Extended Bose–Hubbard model on the body-centred cubic lattice at filling 1/2

Each site of the infinite body-centred cubic lattice holds any number of bosons, n = b†b. A site has 8 neighbours.
H = −Σ_⟨ij⟩ K_ij + 2 Σ_⟨ij⟩ n_i n_j + Σ u_i, with K_ij = b_i†b_j + h.c. and u = 20n(n − 1).
Bound e, the lowest energy per site at mean density ⟨n⟩ = 1/2.

Bounds and percentage ranges are rounded outwards (lower ends down, upper ends up). Gaps and other percentages come from the printed numbers.

Anderson's bound writes H as a sum of overlapping cluster Hamiltonians h, each at least its lowest level. Single bonds need no chemical potential here. Each h conserves N = Σ n, so small N can be diagonalized (levels at or near the minimum are rounded down, to certified floors). For the tail of large N, h is bounded by a sum of one-site floors, since ±K_ij ≤ n_i + n_j, and n_i n_j ≥ 0.
A bond has h = −K₁₂ + 2n₁n₂ + (1/8)(u₁ + u₂). On |1, 1⟩, |2, 0⟩ (symmetrized) it is [2, −2; −2, 5]. For N = 0…2 the lowest levels are 0, −1.0001, 1. For whole n the floor is 2.5n² − 3.5n ≥ 3n − 4 on each end, so h ≥ 3N − 8, which is at least 1 from N = 3 on. So e ≥ 4 × (−1.0001) ≥ −4.001.

For the star of bonds around a site, let h be 0.54u − 3.04n at the centre, plus the mean of 0.46u − 3.11n − 4K + 8n n_centre over its 8 neighbours. For N = 0…7 the lowest levels are 0, −3.653, −3.862, −3.982, −4.034, −4.0332, −3.986, −3.892, and none is below −3.743 from there to N = 16. For whole n the floor is 10.8n² − 17.84n ≥ 2n − 9.04 on the centre and 1.15n² − 2.03875n ≥ 2n − 3.4775 on each of 8 tips, so h ≥ 2N − 36.86, which is at least −2.86 from N = 17 on. The stars add up to H with u replaced by u − 6.15n, so e ≥ 3.075 − 4.034 ≥ −0.959.

Trial states bound e from above. The best Gutzwiller product of one-site states that was found has probabilities P(0), P(1), … ≈ 0.510, 0.480, 0.010, <0.001, … with |⟨b⟩| = 0.59. From its unrounded amplitudes, on-site energy 0.404, neighbours' interaction 2 and hopping −2.82 give e ≤ −0.416. Products of clusters of 2 sites, holding 1/8 of the bonds, give −0.448. Those of 4 sites, holding 1/4 of the bonds, give −0.481.

In the table, a cluster's bonds first have equal weights within a class, each with its share of its ends. Then each u, n, K_ij and n_i n_j gets its own weight. The chemical potential is optimized for every entry. Sectors up to the listed N are certified one by one, on symmetric states, which hold the lowest level by Perron–Frobenius. Gaps from the reweighted bounds to −0.481 are relative to T = 2.82, the size of the hopping energy in the cluster product.
clusters | sites | N ≤ | states in the largest sector | e ≥ (equal) | e ≥ (reweighted) | gap | seconds
bonds | 2 | 24 | 13 | −4.001 | −4.001 | 125% | 0.1
4-rings | 4, 4 | 6 | 16 | −2.235 | −2.235 | 62% | 0.1
stars | 9 | 16 | 795 | −0.968 | −0.959 | 17% | 1

Once averaged over the lattice's symmetries, a state has the same ⟨n⟩, ⟨u⟩ and ⟨K⟩ throughout each class, and reweighting exploits that. The optimum of the equally weighted stars has these uncertified averages:
part | averages | its best share of the class's u or K
α: 1 site of degree 8 | ⟨n⟩ = 0.57, ⟨u⟩ = 0.52 | 0.54
β: 8 sites of degree 1 | ⟨n⟩ = 0.43, ⟨u⟩ = 0.29 | 0.46
8 bonds α–β | ⟨K⟩ = 0.77 | 1.00
After reweighting, ⟨u⟩ = 0.39 on sites and ⟨K⟩ = 0.76 on bonds. Leaving the weights of n or of u unoptimized gives −0.960 or −0.961. With all weights free, also making equivalent sites agree on every P(n) up to n = 4 adds nothing visible. At the reweighted optimum (−0.959) the 9-site cluster has N = 4 and 5 with weights 0.50 and 0.50, and P(n) ≈ 0.510, 0.480, 0.010, <0.001, … on a site of degree 8, against 0.510, 0.480, 0.010, <0.001, … in the cluster product. Thus −0.959 ≤ e ≤ −0.481, and the Gutzwiller bound is too high by 2.3% to 20% of T.

With the hopping scaled by s, using reweighted stars:
s | e ≥ | Gutzwiller e ≤ | its largest |⟨b⟩|
1/4 | −0.036 | 0.001 | 0
1/2 | −0.145 | 0.001 | 0
3/4 | −0.331 | 0.001 | 0
5/4 | −1.742 | −1.142 | 0.61
3/2 | −2.559 | −1.908 | 0.63
2 | −4.267 | −3.533 | 0.65
As e is concave in s, the true hopping energy at s = 1 is at least (−4.267 + 0.481)/1 = −3.786 and at most (−0.481 + 0.145)/0.5 = −0.672.